Temple's bound by hand for the lowest Pᵉ level of charges −3, −2, +7 with masses 1, 2, ∞

Particles 1, 2 and 3 have charges −3, −2, +7 and masses 1, 2, ∞, and move in continuous space. With ħ = 1,
H = p₁²/2 + p₂²/4 − 21/r₁ − 14/r₂ + 6/r₁₂,
where r₁ and r₂ are measured from particle 3.
The Pᵉ sector has L = 1 and even parity. It has no s orbitals, so its continuum starts at E∞ = −55.125, the 2p energy of the pair (1, 3). Enclose its lowest level E₁ with a single exponential, relative to the binding energy B = E∞ − E₁.

Bounds are rounded outwards (lower ones down, upper ones up). Gaps and the final percentages come from the printed numbers.

The next level. Removing the positive term 6/r₁₂ lowers the first levels to −104.125 (2p2p), −76.902… (2p3p), −73.5 (3p2p) and −67.375 (2p4p). On 2p2p, 2p3p and 3p2p, r₁₂ has the matrix D ≈ [0.3034, −0.04351, −0.07135; −0.04351, 0.5139, −0.006368; −0.07135, −0.006368, 0.6269], and by Cauchy–Schwarz 1/r₁₂ is at least the operator that is D⁻¹ on them and 0 elsewhere (Bazley's projection). Adding 6D⁻¹ to their energies gives [−83.540, 1.772, 2.361; 1.772, −65.073, 0.322; 2.361, 0.322, −63.657], with eigenvalues −83.97, −65.08 and −63.22. 2p4p and the higher states stay put, so, rounding down, E₂ ≥ −67.4. With no level in between, (H − E₁)(H + 67.4) ≥ 0, which is Temple's E₁ ≥ ⟨H⟩ − σ²/(−67.4 − ⟨H⟩) for a state with ⟨H⟩ < −67.4 and variance σ².

An uncorrelated function. Take φ = A exp(−9r₁ − 13.5r₂), with wⱼ = xⱼ + iyⱼ, A = w₁z₂ − z₁w₂ and θᵢ the angle at particle i:
Hφ/φ = −86.0625 − 3/r₁ − 0.5/r₂ + 6/r₁₂.
Here ⟨1/r₁⟩ = 4.5, ⟨1/r₂⟩ = 6.75 and ⟨1/r₁₂⟩ = 3.50352, so ⟨H⟩ ≈ −86.0625 − 13.5000 − 3.3750 + 21.0211 = −81.9164, which rounds up to −81.916. Also ⟨1/r₁₂²⟩ = −965.3904 − (7558272/3125) ln(2/3) ≈ 15.287, ⟨1/r₁²⟩ = 27, ⟨1/(r₁r₁₂)⟩ = 18.2736, ⟨1/r₂²⟩ = 60.75 and ⟨1/(r₂r₁₂)⟩ = 25.3206. The covariances of 1/r₁, 1/r₂ and 1/r₁₂ are
[6.750, 0, 2.508; 0, 15.19, 1.672; 2.508, 1.672, 3.012].
Weighted by the coefficients in Hφ/φ, the diagonal gives 60.8 + 3.8 + 108.4 and the cross terms −100.3, so σ² ≈ 72.7. Subtracting 72.7/14.516 gives −86.93 ≤ E₁ ≤ −81.916.

A correlated function. Take φ = A exp(−10r₁ − 14r₂ + 1.15r₁₂):
Hφ/φ ≈ −99.9919 − 1/r₁ + 2.55/r₁₂ + 11.5 cos θ₁ + 8.05 cos θ₂.
Here ⟨1/r₁⟩ ≈ 4.5467, ⟨1/r₁₂⟩ ≈ 3.3664, ⟨cos θ₁⟩ ≈ 0.78828 and ⟨cos θ₂⟩ ≈ 0.56306, so ⟨H⟩ ≈ −99.9919 − 4.5467 + 8.5843 + 9.0652 + 4.5326 = −82.3565, which rounds up to −82.356. The covariances of 1/r₁, 1/r₁₂, cos θ₁ and cos θ₂ are
[7.16, 2.46, −0.348, 0.351; 2.46, 2.70, −0.162, −0.116; −0.348, −0.162, 0.0592, −0.0231; 0.351, −0.116, −0.0231, 0.130].
Weighted by the coefficients in Hφ/φ, the diagonal gives 7.2 + 17.6 + 7.8 + 8.4 and the cross terms −28.7, so σ² ≈ 12.3. Subtracting 12.3/14.956 gives −83.179 ≤ E₁ ≤ −82.356.

For scale, a separate calculation with 126 Hylleraas terms gives −82.550410 ≤ E₁ ≤ −82.550379, whose upper end gives B ≈ 27.4. These are several choices of exp(−αr₁ − βr₂ + γr₁₂), some tuned on a coarse grid:
choice | α, β, γ | E₁ ≤ | σ² | E₁ ≥ | gap/B
hydrogenic | 10.5, 14, 0 | −80.637 | 133.5 | −90.73 | 0.37
tuned for ⟨H⟩ at γ = 0 | 9, 13, 0 | −82.006 | 73.4 | −87.04 | 0.18
tuned for Temple at γ = 0 | 9, 13.5, 0 | −81.916 | 72.7 | −86.93 | 0.18
tuned for ⟨H⟩ | 10, 13.5, 1.1 | −82.431 | 11.54 | −83.199 | 0.028
tuned for Temple | 10, 14, 1.15 | −82.356 | 12.3 | −83.179 | 0.030
exact cusps | 10.5, 14, 2 | −82.0845 | 36.353 | −84.561 | 0.090

One more term, ψ = (1 + t f) A exp(−10r₁ − 14r₂ + 1.15r₁₂), with t chosen for the lower bound:
f | t | E₁ ≤ | σ² | E₁ ≥ | gap/B
r₁₂² | −0.22 | −82.3237 | 12.14 | −83.138 | 0.030
r₁r₂ cos θ₃ | 0.89 | −82.385 | 10.1 | −83.060 | 0.025
(r₁ − r₂)² | 0.58 | −82.378 | 10.22 | −83.061 | 0.025
r₁r₂ | −0.43 | −82.326 | 12.32 | −83.152 | 0.030
r₁ | −0.15 | −82.336 | 12.114 | −83.148 | 0.030
r₂ | 0.2 | −82.397 | 11.31 | −83.152 | 0.028
r₂² | 1.3 | −82.446 | 10.16 | −83.122 | 0.025
The table leaves out f = r₁₂ and (r₁₂ − r₂), each of which removes under 3% of the lower bound's error. For f = r₁r₂ cos θ₃, in Lehmann's form, E₁ ≥ −67.4 + ‖(H + 67.4)ψ‖²/⟨ψ|H + 67.4|ψ⟩ ≈ −67.4 − (235.99 − 4.7852t + 1.7210t²)/(14.956 − 0.050579t − 0.032718t²), which at t = 0.89 is at least −83.060.

Measured from −82.550379, that function's upper bound is 0.60% of B higher and its lower bound 1.9% lower, against 79% without repulsion. Bazley's small matrix itself gives E₁ ≥ −84.0, which is 5.3% lower.